Is there a gap in a qubit chain with the moves 1010 ↔ 1100 and 1011 ↔ 1101 ↔ 1110?

Each site of an infinite chain has the states |0⟩, |1⟩, and H = Σhᵢ, where hᵢ acts on 4 consecutive sites as P₁ + P₂ + 2P₃, with orthogonal projectors on
P₁: |1010⟩ − 2|1100⟩
P₂: |1011⟩ − 2|1101⟩ + 2|1110⟩
P₃: the span of |0110⟩, |0111⟩
Bound Δ, the infimum of the positive spectrum over all finite defects and domain walls between zero-energy states.

All bounds are rounded outwards (lower ones down, upper ones up). The percentage width comes from the printed bounds, as does the percentage after “at least”, which is rounded down.

The moves conserve the count N(1). Up to period 3, the repeating patterns on which no term acts are 0, 1 and 001.

Upper bounds. H maps a finite defect in such patterns only to other shapes and positions of it, and any positive level among these is at least Δ (z is the Bloch phase per step, tried at ±1). A search of hundreds of defects for low levels gave these examples:
- …111 0 111… only hops, in steps of 1. On it 9H = 27 − 6z − 6z⁻¹ + 2z² + 2z⁻². At z = 1 this is 19/9.
- …000 111… cannot move. On it H = 2.
- …000 11 000… and …000 101 000… form a closed class, which stays in place. On it 5H = [[14,−2], [−2,1]]. Here the lowest level is (15 − √185)/10 ≤ 0.139853.

On 5 sites, h₁+h₂ splits the strings on which it acts into connected classes:
00110 (and 2 more with this spectrum): 2
01010 01100: [[1,−2], [−2,14]]/5, characteristic polynomial 5x² − 15x + 2, eigenvalues (15 − √185)/10, (15 + √185)/10
01011 01101 01110: [[1,−2,2], [−2,22,−4], [2,−4,22]]/9, characteristic polynomial (x − 2)(9x² − 27x + 2), eigenvalues (9 − √73)/6, 2, (9 + √73)/6
10100 11000 (and 1 more with this spectrum): [[1,−2], [−2,4]]/5, eigenvalues 0, 1
10110 11010 11100: [[95,−10,10], [−10,29,−38], [10,−38,56]]/45, characteristic polynomial 45x³ − 180x² + 179x − 8, eigenvalues 0.0469, 1.64, 2.31
10111 11011 11101 11110: [[19,−2,2,0], [−2,5,−6,2], [2,−6,8,−4], [0,2,−4,4]]/9, characteristic polynomial x(9x³ − 36x² + 39x − 8), eigenvalues 0, 0.266, 1.48, 2.25

On 7 sites, h₁+h₂+h₃+h₄ has these lowest classes:
0001010 0001100 (and 5 more with this spectrum): [[1,−2], [−2,14]]/5, characteristic polynomial 5x² − 15x + 2, eigenvalues (15 − √185)/10, (15 + √185)/10
0001011 0001101 0001110 (and 1 more with this spectrum): [[1,−2,2], [−2,22,−4], [2,−4,22]]/9, characteristic polynomial (x − 2)(9x² − 27x + 2), eigenvalues (9 − √73)/6, 2, (9 + √73)/6
the 9 strings connected to 0101011: eigenvalues 0.213, 2.00, 2.07, 2.29, …
1010100 1011000 1100100 1101000 1110000 (and 1 more with this spectrum): [[18,−18,−18,0,0], [−18,131,0,−10,10], [−18,0,36,0,0], [0,−10,0,29,−38], [0,10,0,−38,56]]/45, characteristic polynomial 1125x⁵ − 6750x⁴ + 12655x³ − 8070x² + 1036x − 32, eigenvalues 0.0466, 0.111, 1.02, 1.77, …
the 9 strings connected to 1010110: eigenvalues 0.134, 0.279, 1.67, 1.81, …
the 14 strings connected to 1010111: eigenvalues 0.0976, 0.264, 0.270, 1.67, …
1011111 1101111 1110111 1111011 1111101 1111110: [[19,−2,2,0,0,0], [−2,23,−6,2,0,0], [2,−6,27,−6,2,0], [0,2,−6,9,−6,2], [0,0,2,−6,8,−4], [0,0,0,2,−4,4]]/9, eigenvalues 0.107, 0.385, 1.53, 2.01, …

Lower bounds. Let εₘ be the least nonzero level of m consecutive terms with open ends. Terms more than 3 apart commute, so their products are ≥ 0, and ‖h‖ ≤ 2. Squaring the block and adding its translates, as Knabe did, then gives Δ ≥ (mεₘ − 3² × 2)/(m − 3), which no length below makes positive. More flexibly, a semidefinite program makes Σᵢⱼhᵢhⱼ/(m − |i − j|) − γΣhᵢ/m + Y⊗1 − 1⊗Y ≥ 0 on the block, where Y acts on the excited states of m − 1 terms, within each class of strings that they connect. Over all translates Y cancels and only distant products are missing, so H² ≥ γH and Δ ≥ γ.
m | largest matrix | εₘ ≥ | in the class of | unknowns in Y | γ | seconds
4 | 14 | 0.0465 | 1010100 | 114 | 0.139852 | 0.1
5 | 28 | 0.0465 | 10101000 | – | not run | 0.02
6 | 48 | 0.0465 | 101010000 | – | not run | 0.03
7 | 90 | 0.0465 | 1010100000 | – | not run | 0.06
8 | 165 | 0.0465 | 10101000000 | – | not run | 0.1
9 | 297 | 0.0465 | 101010000000 | – | not run | 0.3

What mattered at m = 4. Each version of that inequality is limited by a worst block state (uncertified), whose products at distance 0, 1, … add up to about the best γ, in units of its energy. With Y = 0 it has 53, 9, 16, 22% of its energy on successive terms, whereas Y forces equal shares.
version | % of its energy in the leading parts of h | products by distance | γ
Y = 0 | P₂: 55, P₁: 37, P₃: 8 | 1.084, 0.304, −1.119, −1.664 | none
full | P₁: 68, P₃: 32 | 1.316, −1.176, ≈0, ≈0 | 0.139852

So 0.139852 ≤ Δ ≤ 0.139853, a width of under 0.001% of the upper bound. The level ε₉ ≤ 0.0466, with 51, 49, <1, ≈0, ≈0, ≈0, ≈0, ≈0, ≈0% of its energy on successive terms (averaged over its degenerate states), lies at least 66% below Δ: the ends put it inside the bulk gap.